Building the Kantorovich potential of three electrons on 8 sites of a square lattice

A finite lattice model has three electrons, at most one per site. The sites are A (1,0), B (2,0), C (3,0), D (0,1), E (1,1), F (2,1), G (1,2), H (1,3):

    A B C
  D E F
    G
    H

The Coulomb pair energy 60/r is rounded to w = 60, 42, 30, 27, 21, 20, 19, 17 at squared distances r² = 1, 2, 4, 5, 8, 9, 10, 13. The mean occupations are ρ = A 0.6, B 0.6, C 0.4, D 0.4, E 0.4, F 0.2, G 0.2, H 0.2. A plan is a mixture of configurations (lists of occupied sites) with these means, and V is the least mean repulsion of any plan. No quantum state with these occupations has less.

The pair energies are
   B  C  D  E  F  G  H
A 60 30 42 60 42 30 20
B    60 27 42 60 27 19
C       19 27 42 21 17
D          60 30 42 27
E             60 60 30
F                42 27
G                   60

Given any potential u on the sites, call a configuration's repulsion minus its sum of u its net energy. If c is the lowest of the 56 net energies, averaging gives V ≥ c + Σ u_i ρ_i. Start from the Hartree potential Σ_{j≠i} w_ij ρ_j, rounded: u = A 107, B 109, C 88, D 93, E 126, F 128, G 104, H 70. The lowest is AFG, with c = 114 − 107 − 128 − 104 = −225, so V ≥ −225 + 312.8 = 87.8.

If every lowest configuration has at most k electrons in a set S, but ρ(S) > k, raising u on S by δ gains δ(ρ(S) − k), until a fuller configuration ties. Each step scans many sets for an S with a large gain. It lists the configurations that are lowest, then one that ties with them soonest and its present net energy.
1. S = ABDE has ρ = 2 but gets 1 from AFG. ADF has 2 there, at 114 − 107 − 93 − 128 = −214, so δ = 11. Now u = (118, 120, 88, 104, 137, 128, 104, 70), c = −236, V ≥ 98.8.
2. S = ABC has ρ = 1.6 but gets 1 from ADF, AFG, BEH. ACG has 2 there, at 81 − 118 − 88 − 104 = −229, so δ = 7. Now u = (125, 127, 95, 104, 137, 128, 104, 70), c = −243, V ≥ 103.
3. S = ABCDH has ρ = 2.2 but gets at most 2 from ACG, ADF, AFG, BEH. ACD has 3 there, at 91 − 125 − 95 − 104 = −233, so δ = 10. Now u = (135, 137, 105, 114, 137, 128, 104, 80), c = −263, V ≥ 105.
4. S = AB has ρ = 1.2 but gets 1 from ACD, ACG, ADF, BEH. ABG has 2 there, at 117 − 135 − 137 − 104 = −259, so δ = 4. Now u = (139, 141, 105, 114, 137, 128, 104, 80), c = −267, V ≥ 105.8.
5. S = ABCEF has ρ = 2.2 but gets 2 from ABG, ACD, ACG, ADF, BEH. ACE has 3 there, at 117 − 139 − 105 − 137 = −264, so δ = 3. Now u = (142, 144, 108, 114, 140, 131, 104, 80), c = −273, V ≥ 106.4.
6. S = BCF has ρ = 1.2 but gets 1 from ABG, ACD, ACE, ACG, ADF, BEH. BDF has 2 there, at 117 − 144 − 114 − 131 = −272, so δ = 1. Now u = (142, 145, 109, 114, 140, 132, 104, 80), c = −274, V ≥ 106.6.

The lowest configurations can now be mixed into ρ, and such a plan attains the bound:
probability | configuration | repulsion | sum of u
0.2 | ABG | 60 + 30 + 27 = 117 | 391
0.2 | ACD | 30 + 42 + 19 = 91 | 365
0.2 | ACE | 30 + 60 + 27 = 117 | 391
0.2 | BDF | 27 + 60 + 30 = 117 | 391
0.2 | BEH | 42 + 19 + 30 = 91 | 365
Hence V = 0.2·117 + 0.2·91 + 0.2·117 + 0.2·117 + 0.2·91 = 106.6, which is 49.84 below the mean field, Σ_{i<j} w_ij ρ_i ρ_j = 156.44. Relative to that 49.84, the gap was 38% initially, 16% after step 1, 3.2% after step 3 and 0.40% after step 5.

A state with this density exceeds V by its mean net energy above c. The next configurations are ABD (2 above), BDE (4 above), ACF (5 above), ABH (6 above), BDG (7 above) and BDH (8 above). So any state with this density, quantum or classical, whose repulsion is at most 106.8 has at least 90% of its probability on the seven lowest ones.